The 1sσ level of an electron and the charges 5 and −2 at R = 0.4 bohr

An electron in ℝ³ has H = −½Δ − 5/r_A + 2/r_B in atomic units, with A and B fixed 0.4 apart. In ξ = (r_A+r_B)/0.4 and η = (r_B−r_A)/0.4, 1sσ has axial angular momentum m = 0, no node in ξ and no node in η. We enclose the 1sσ eigenvalue E.

Bounds are rounded outwards (lower ones down, upper ones up). Gaps and percentages come from the printed numbers, unless stated otherwise.

At R = 0 the level is the 1s state of charge 3, at −9/2. At large R, 1sσ becomes A's n = 1 parabolic state with n₁ = 0, n₂ = 0, at −25/2.

With E = −(25/2)p², 2r_Ar_B(H−E) splits into
X = −∂(ξ²−1)∂ + p²(ξ²−1) − 1.2ξ on ξ > 1 and Y = −∂(1−η²)∂ + p²(1−η²) − 2.8η on |η| < 1.
Let α be X's lowest eigenvalue, and β Y's lowest. Both grow with p, and they cancel at the p of 1sσ. So any p and λ with α ≥ λ ≥ −β prove E ≥ −(25/2)p², and the reverse inequalities prove the reverse.

For a lower bound take p = 0.805 and λ = 0.647, and put ν = 1.2/2p = 120/161 and x = 1.61(ξ−1). Expand in Laguerre functions, f = e^(−x/2) Σ cₖLₖ(x). X is the diagonal 3.22(k+1/2) − ν(ν−1) − 1.2, plus D†D with D = x d/dx + x/2 + 41/161. D†D is a sum of squares that link neighbouring k. Dropping the squares that reach k ≥ 2 can only lower X − 0.647. It leaves a diagonal tail ≥ 6.39 and this form, exact in the proof and rounded here:
−0.04719c₀² + 3.173c₁² + (−0.2547c₀ + c₁)².
Gaussian elimination, here and below on the exact form, gives the pivots 0.0177 (c₀), 0.500 (c₁). Each negative one counts an eigenvalue under λ, and with no negative pivot, α ≥ 0.647.

On series Σ (2l+1)uₗPₗ(η) of Legendre polynomials, Y + 0.647 has the form Σ [(2l+1)(l²+l−2.153)uₗ² + 2.8(l+1)(uₗ−uₗ₊₁)² + 0.648025(l+1)(l+2)(uₗ−uₗ₊₂)²/(2l+3)]. Dropping the squares that reach l ≥ 4 leaves a tail ≥ 17.847 and this symmetric 4×4 band matrix:
l | diagonal | to l+1 | to l+2 | pivot
0 | 1.079 | −2.8 | −0.4320 | 1.08
1 | 8.719 | −5.6 | −0.7776 | 1.45
2 | 33.67 | −8.4 | – | 2.40
3 | 78.11 | – | – | 17.7
With no negative pivot, β ≥ −0.647 and E ≥ −(25/2)(0.805)² ≥ −8.11.

For an upper bound keep every square, but set the coefficients with k ≥ 2 or l ≥ 4 to zero, which can only raise α and β. At p = 0.8, λ = 0.64 and ν = 3/4, X − 0.64 gives
−0.0525c₀² + 3.148c₁² + (−0.25c₀ + c₁)² + (−1.25c₁)²,
which is about −0.050 at (c₀, c₁) = (18, 1), so α < 0.64. Y + 0.64 gives Σ [(2l+1)(l²+l−2.16)uₗ² + 2.8(l+1)(uₗ−uₗ₊₁)² + 0.64(l+1)(l+2)(uₗ−uₗ₊₂)²/(2l+3)], which is about −40 at (u₀, u₁, u₂, u₃) = (100, 37, 7, 1). So β < −0.64 and E < −8.00.

Keeping N Laguerre and L Legendre terms, and tuning p, gives these bounds on E. The spreads are the distances between the two bounds on α, and on β, at the true p.
N | L | α spread | β spread | lower | upper | gap/(−E) | time
0 | 0 | – | – | −44.8 | none | – | 4 ms
2 | 2 | 0.004 | 1 | −16.8 | −7.3 | 118% | 6 ms
2 | 4 | 0.004 | 0.005 | −8.076 | −8.022 | 0.67% | 6 ms
3 | 6 | 0.0005 | 1×10⁻⁶ | −8.0306 | −8.0280 | 0.032% | 5 ms
4 | 6 | 7×10⁻⁵ | 1×10⁻⁶ | −8.02903 | −8.02862 | 0.0051% | 5 ms
5 | 6 | 1×10⁻⁵ | 1×10⁻⁶ | −8.028801 | −8.028718 | 0.0010% | 6 ms
6 | 6 | 3×10⁻⁶ | 1×10⁻⁶ | −8.028761 | −8.028736 | 0.00031% | 5 ms
8 | 8 | 2×10⁻⁷ | 6×10⁻¹¹ | −8.0287428 | −8.0287415 | 1.6×10⁻⁵% | 7 ms
10 | 8 | 2×10⁻⁸ | 6×10⁻¹¹ | −8.02874205 | −8.02874194 | 1.4×10⁻⁶% | 8 ms
The first row, with no squares, solves 2p + 0.6/p − 0.36/p² = 4. With long cuts but one whole group of squares omitted, the bound is −19.7 without 2.8(1−η) (145% too low), −10.7 without p²(1−η²) (33% too low) and −8.35 without D†D (4.0% too low).

Uncertified, the eigenfunctions of X and Y for 1sσ have ⟨ξ⟩ = 1.566, ⟨ξ²⟩ = 2.783, ⟨η⟩ = 0.595 and ⟨η²⟩ = 0.489. So ⟨1/r_A⟩ = 5(1.566 + 0.595)/(2.783 − 0.489) = 4.71, ⟨1/r_B⟩ = 5(1.566 − 0.595)/(2.783 − 0.489) = 2.12. Their unrounded values give ⟨−½Δ⟩ = 11.3 and, by the virial theorem, dE/dR = −8.1.

Changing B's charge at R = 0.4, cuts that reach a gap of 0.01% before rounding give:
Z_B | p | N | L | E
0 | 1.0 | 1 | 5 | [−12.501, −12.499]
−0.5 | 0.95 | 2 | 6 | [−11.337, −11.335]
−1 | 0.90 | 3 | 6 | [−10.204, −10.203]
−1.5 | 0.85 | 4 | 5 | [−9.1026, −9.1017]
−2 | 0.80 | 4 | 6 | [−8.0291, −8.0286]
−2.5 | 0.75 | 5 | 6 | [−6.9840, −6.9837]
−3 | 0.69 | 5 | 6 | [−5.9674, −5.9669]
The lowest m = 0 level is concave in Z_B, with slope −⟨1/r_B⟩, so the chords beside −2 prove 2.08 ≤ ⟨1/r_B⟩ ≤ 2.15.